Three charges in a plane: a lower bound from the local energy, built term by term

Particles 1 and 2 move in the xy plane with masses 1 and 1 and charges −1 and −2, around a fixed particle 3 of charge 4. The distances of 1 and 2 from 3 are a and b, and from each other u. Throughout, ∇² stands for Σ∇ᵢ²/mᵢ and ∇f·∇g for Σ∇ᵢf·∇ᵢg/mᵢ, summed over the moving particles. E is the ground-state energy. In units with ħ = 1, in which the Coulomb energy of unit charges at unit distance is 1,
  H = −∇²/2 + V, with V = −4/a − 8/b + 2/u.
A large variational calculation gives E ≈ −138.876 (computed), and the continuum starts at −128. The task is to prove a lower bound without a basis set.

The configurations are |a − b| ≤ u ≤ a + b. The cosines of the triangle's angles at 1, 2 and 3 are c₁ = (a² + u² − b²)/(2au), c₂ = (b² + u² − a²)/(2bu) and c = (a² + b² − u²)/(2ab). The lowest state is unique and has no nodes, so it is a function of a, b and u. With Δ = ∇²,
  |∇a|² = 1, |∇b|² = 1, |∇u|² = 2, ∇a·∇b = 0, ∇a·∇u = c₁, ∇b·∇u = c₂, Δa = 1/a, Δb = 1/b, Δu = 2/u.

The local energy of φ = exp(−S) is
  W = Hφ/φ = V + ΔS/2 − |∇S|²/2.
For any state ψ of this form, integration by parts gives ⟨ψ|H − W|ψ⟩ = ∫|∇ψ − ψ∇φ/φ|²/2 ≥ 0, so E ≥ inf W (Barta's inequality). Here S must be finite inside the region. It may have cusps, but no kink across a surface, which would add a delta function to W. W is concave in the coefficients of S, so optimizing them is a convex problem with one constraint for each configuration, and only a few constraints are active. Adding a multiple of f to S changes W at the rate Δf/2 − ∇S·∇f. It can raise the best bound by at most its coefficient times the sum of these rates, weighted by the active constraints' Lagrange multipliers. Limits are for ε → 0⁺. Where W diverges, the constraint is that its leading coefficient is not negative, and the rates are those of that coefficient. The rates use the printed coefficients. Multipliers and optimized values are only computed. The multipliers add up to 1, apart from those where W diverges, and negligible ones are left out. “Proved” means that W ≥ the bound, with its denominators cleared, was verified rigorously for all configurations by Bernstein subdivision. Proved bounds are rounded down, and the gaps and their percentages come from the bounds and E as printed.

Start with S = αa + βb + γu, for which
  W = (α − 8)/(2a) + (β − 16)/(2b) + (γ + 2)/u − α²/2 − β²/2 − γ² − αγc₁ − βγc₂.
With γ = 0, β = 16 and α = 8, E ≥ −160 is proved, which leaves a gap of 21 to the computed E.
At the optimum, the active constraints are:
  (1) a = 0.1, b = 1/ε + 0.1, u = 1/ε (particle 2 far away, in line on the same side of 3): W → −α²/2 + αγ − β²/2 − βγ − γ² + 5α − 40, multiplier 0.5
  (2) a = 1/ε + 0.1, b = 0.1, u = 1/ε (particle 1 far away, in line on the same side of 3): W → −α²/2 − αγ − β²/2 + βγ − γ² + 5β − 80, multiplier 0.5
  (3) a = 0.1 + ε, b = ε, u = 0.1 (particle 2 at 3, in line on the same side of 3): εW → β/2 − 8, multiplier 27
  (4) a = ε, b = 0.1 + ε, u = 0.1 (particle 1 at 3, in line on the same side of 3): εW → α/2 − 4, multiplier 11
Constraint (1) lies on a = ℓ, b = 1/ε + ℓ, u = 1/ε for some ℓ, where
  W → (α − 8)/(2ℓ) − (α − γ)²/2 − (β + γ)²/2.

Each new term comes from a scan of simple ones, with constants sized from the variational wave function. Every candidate in turn is added, with all the coefficients roughly optimized, and one is picked by how much of the gap it closes, with a penalty for a long Δf. The other candidates shown are sampled afterwards, favouring those that gain, but leaving out any that beat it or nearly tie. Pairs of the candidates shown are tried too, though some may be skipped. A pair is kept only if it looks clearly better than those tried that include the term picked and have no tiny coefficient. The search also tries dropping a term that it added earlier, or changing any constant in it. These tries are reported only when they are adopted.

Round 1. About 180 candidates are tried for a term δf, including these:
  f = b²/(a + u), Δf = 4/(a + u) − b²/(a(a + u)²) − 2b²/(u(a + u)²) − 4bc₂/(a + u)² + 2b²(3 + 2c₁)/(a + u)³.
  f = b²/(0.1 + a + u)², Δf = 4/(0.1 + a + u)² − 2b²/(a(0.1 + a + u)³) − 4b²/(u(0.1 + a + u)³) − 8bc₂/(0.1 + a + u)³ + 6b²(3 + 2c₁)/(0.1 + a + u)⁴.
  f = b²/(1 + a + u)², Δf = 4/(1 + a + u)² − 2b²/(a(1 + a + u)³) − 4b²/(u(1 + a + u)³) − 8bc₂/(1 + a + u)³ + 6b²(3 + 2c₁)/(1 + a + u)⁴.
Two more from the sample are left out, because their weighted sums of rates are unreliable.
With all the coefficients optimized again:
  f | rates at (1), (2), (3), (4) | weighted sum | best δ | bound
  b²/(a + u) | −21, 0, 0, −0.5 | −16 | −0.65 | −156.4
  b²/(0.1 + a + u)² | 0, 0, 0, −1.3 | −14 | no gain (meaning under about 1% of what is left to gain)
  b²/(1 + a + u)² | 0, 0, 0, −0.0075 | −0.083 | no gain
Keep b²/(a + u), so that S = αa + βb + γu + δb²/(a + u).
With δ = −0.7, γ = −0.02, β = 16 and α = 7.6, E ≥ −157.1 is proved, which leaves a gap of 18.
At the optimum, the active constraints are:
  (1) a = 1/ε² + 1/ε, b = 1/ε, u = 1/ε² (both far away, in line on the same side of 3): W → −α²/2 − αγ − β²/2 + βγ − γ², multiplier 0.69
  (2) a = 1/ε, b = 1/ε², u = 1/ε² + 1/ε (both far away, in line on opposite sides of 3): W → −α²/2 − αγ + 2αδ − β²/2 − βγ − βδ − γ² + γδ − 5δ²/2, multiplier 0.31
  (3) a = 0.1 + ε, b = ε, u = 0.1 (particle 2 at 3, in line on the same side of 3): εW → β/2 − 8, multiplier 30
  (4) a = 0.12ε, b = ε, u = 1.12ε (both at 3, in line on opposite sides of 3): the coefficient of 1/ε in W, multiplier 1.9

Round 2. About 180 candidates are tried for a term ηf, including these:
  f = a²/(0.5 + a), Δf = 4/(0.5 + a) − 5a/(0.5 + a)² + 2a²/(0.5 + a)³.
  f = 1/(1 + a + b), Δf = −1/(a(1 + a + b)²) − 1/(b(1 + a + b)²) + 4/(1 + a + b)³.
  f = (u − a)²/(1 + a + u), Δf = −2(u − a)/(a(1 + a + u)) + 4(u − a)/(u(1 + a + u)) + 2(3 − 2c₁)/(1 + a + u) − (u − a)²/(a(1 + a + u)²) − 2(u − a)²/(u(1 + a + u)²) − 4(u − a)/(1 + a + u)² + 2(3 + 2c₁)(u − a)²/(1 + a + u)³.
  f = au/(a + b + u), Δf = (a⁴ + 2a³b − 2a³u + 2a²b² − 2ab²u − b⁴ + 2b²u² + bu³)/(abu(a + b + u)²).
  f = a²/(0.05 + a), Δf = 4/(0.05 + a) − 5a/(0.05 + a)² + 2a²/(0.05 + a)³.
One more from the sample is left out, because its weighted sum of rates is unreliable.
With all the coefficients optimized again:
  f | rates at (1), (2), (3), (4) | weighted sum | best η | bound
  a²/(0.5 + a) | −7.6, −9.0, 0, 0 | −8.0 | −1.8 | −151.0
  1/(1 + a + b) | 0, 0, −0.41, −4.7 | −21 | −0.42 | −154.3
  (u − a)²/(1 + a + u) | 0, 2.7, 0, 0 | 0.84 | no gain
  au/(a + b + u) | 4.2, −4.5, −0.13, 2.0 | 1.4 | 2.5 | −152.9
  a²/(0.05 + a) | −7.6, −9.0, 0, 0 | −8.0 | −1.0 | −154.4
Keep a²/(0.5 + a), so that S = αa + βb + γu + δb²/(a + u) + ηa²/(0.5 + a).
With η = −2, δ = −0.9, γ = −0.3, β = 16.1 and α = 7.7, E ≥ −151.3 is proved, which leaves a gap of 12.
At the optimum, the active constraints are:
  (1) a = 0.217, b = 0.019, u = 0.198 (in line on the same side of 3): multiplier 0.59
  (2) a = 0.025, b = 0.201, u = 0.226 (in line on opposite sides of 3): multiplier 0.23
  (3) a = 0.065, b = 1/ε, u = 1/ε + 0.065 (particle 2 far away, in line on opposite sides of 3): multiplier 0.18
Constraint (3) lies on a = ℓ, b = 1/ε, u = 1/ε + ℓ for some ℓ, where
  W → (α − δ − 8)/(2ℓ) − (β + γ + δ)²/2 + 2η/(0.5 + ℓ) − 5ηℓ/(2(0.5 + ℓ)²) + ηℓ²/(0.5 + ℓ)³ − (α + γ − 2δ + 2ηℓ/(0.5 + ℓ) − ηℓ²/(0.5 + ℓ)²)²/2.

Round 3. About 180 candidates are tried for a term ζf, including these:
  f = au/(0.2 + a + b + u), Δf = 2a/(u(0.2 + a + b + u)) + u/(a(0.2 + a + b + u)) + 2c₁/(0.2 + a + b + u) − 2a(3 + c₁ + c₂)/(0.2 + a + b + u)² − au/(b(0.2 + a + b + u)²) − u(3 + 2c₁)/(0.2 + a + b + u)² + 4au(2 + c₁ + c₂)/(0.2 + a + b + u)³.
  f = ln(0.2 − a + b + u), Δf = −1/(a(0.2 − a + b + u)) + 1/(b(0.2 − a + b + u)) + 2/(u(0.2 − a + b + u)) − 2(2 − c₁ + c₂)/(0.2 − a + b + u)².
  f = ln(0.03 − a + b + u), Δf = −1/(a(0.03 − a + b + u)) + 1/(b(0.03 − a + b + u)) + 2/(u(0.03 − a + b + u)) − 2(2 − c₁ + c₂)/(0.03 − a + b + u)².
  f = bu/(a + b + u), Δf = −(a⁴ − 2a²b² + 2a²bu − 2a²u² − 2ab³ − au³ − b⁴ + 2b³u)/(abu(a + b + u)²).
With all the coefficients optimized again:
  f | rates at (1), (2), (3) | weighted sum | best ζ | bound
  au/(0.2 + a + b + u) | 1.8, 4.0, −0.54 | 1.9 | 2.0 | −149.5
  ln(0.2 − a + b + u) | 150, −77, 0 | 71 | 0.10 | −146.7
  ln(0.03 − a + b + u) | 970, −110, 0 | 550 | 0.0081 | −149.0
  bu/(a + b + u) | 2.5, −10, −9.4 | −2.5 | −2.1 | −146.9
Keep ln(0.2 − a + b + u), so that S = αa + βb + γu + δb²/(a + u) + ηa²/(0.5 + a) + ζ ln(0.2 − a + b + u).
With ζ = 0.1, η = −3, δ = −0.3, γ = −0.7, β = 15.6 and α = 8.2, E ≥ −147 is proved, which leaves a gap of 8.1.
At the optimum, the active constraints are:
  (1) a = 0.173, b = 0.026, u = 0.167 (72° apart as seen from 3): multiplier 0.8
  (2) a = 0.026, b = 0.119, u = 0.135 (123° apart as seen from 3): multiplier 0.14
  (3) a = 0.045, b = 1.765, u = 1.72 (in line on the same side of 3): multiplier 0.06
  (4) a = ε², b = ε + ε², u = ε (both at 3, in line on the same side of 3): ε²W → α/2 − δ/2 − 5ζ/2 − 4, multiplier 1.6

Round 4. About 180 candidates are tried for a term κf, including these:
  f = (u − a)²/(0.2 + b)², Δf = −2(u − a)/(a(0.2 + b)²) + 4(u − a)/(u(0.2 + b)²) + 2(3 − 2c₁)/(0.2 + b)² − 2(u − a)²/(b(0.2 + b)³) − 8c₂(u − a)/(0.2 + b)³ + 6(u − a)²/(0.2 + b)⁴.
  f = ln(0.1 + b² + u²), Δf = 40(3 + 10a² + 10b²)/(1 + 10b² + 10u²)².
  f = ln(0.1 + u), Δf = 2/(u(0.1 + u)) − 2/(0.1 + u)².
  f = a²/(0.2 + a), Δf = 4/(0.2 + a) − 5a/(0.2 + a)² + 2a²/(0.2 + a)³.
  f = ln(0.3 + a² + u²), Δf = 40(9 + 10a² + 10b²)/(3 + 10a² + 10u²)².
  f = ln(0.1 + b + u), Δf = 1/(b(0.1 + b + u)) + 2/(u(0.1 + b + u)) − (3 + 2c₂)/(0.1 + b + u)².
  f = a²/(0.05 + a).
With all the coefficients optimized again:
  f | rates at (1), (2), (3), (4) | weighted sum | best κ | bound
  (u − a)²/(0.2 + b)² | 18, −37, 4.3, 0 | 9.5 | 0.043 | −146.4
  ln(0.1 + b² + u²) | 25, −32, −12, 0 | 15 | 0.19 | −145.0
  ln(0.1 + u) | −4.1, −71, −3.4, 0 | −13 | −0.17 | −145.5
  a²/(0.2 + a) | −1.56, 5.98, 3.63, 0 | −0.19 | −1.7 | −146.6
  ln(0.3 + a² + u²) | 5.5, −0.084, −6.1, 0 | 4.0 | 0.54 | −145.6
  ln(0.1 + b + u) | 4.3, −86, −5.8, 0 | −8.9 | −0.020 | −146.6
  a²/(0.05 + a) | −2.88, 12.3, 4.90, 0 | −0.29 | no gain
Keep ln(0.1 + b² + u²), so that S = αa + βb + γu + δb²/(a + u) + ηa²/(0.5 + a) + ζ ln(0.2 − a + b + u) + κ ln(0.1 + b² + u²).
With κ = 0.2, ζ = 0.17, η = −4.3, δ = −0.5, γ = −1.6, β = 15.23 and α = 8.54, E ≥ −145.3 is proved, which leaves a gap of 6.4.
The search went further, but those steps are left out, as each gained little or was not proved.

In all, S = 8.54a + 15.23b − 1.6u − 0.5b²/(a + u) − 4.3a²/(0.5 + a) + 0.17 ln(0.2 − a + b + u) + 0.2 ln(0.1 + b² + u²)
gives E ≥ −145.3. The gap is 30% of the first one, and 59% of the binding energy. Optimized, all the terms give −145.0, and leaving out one that was added earlier would give:
  without b²/(a + u): −148.5
  without a²/(0.5 + a): −156.3
  without ln(0.2 − a + b + u): −150.8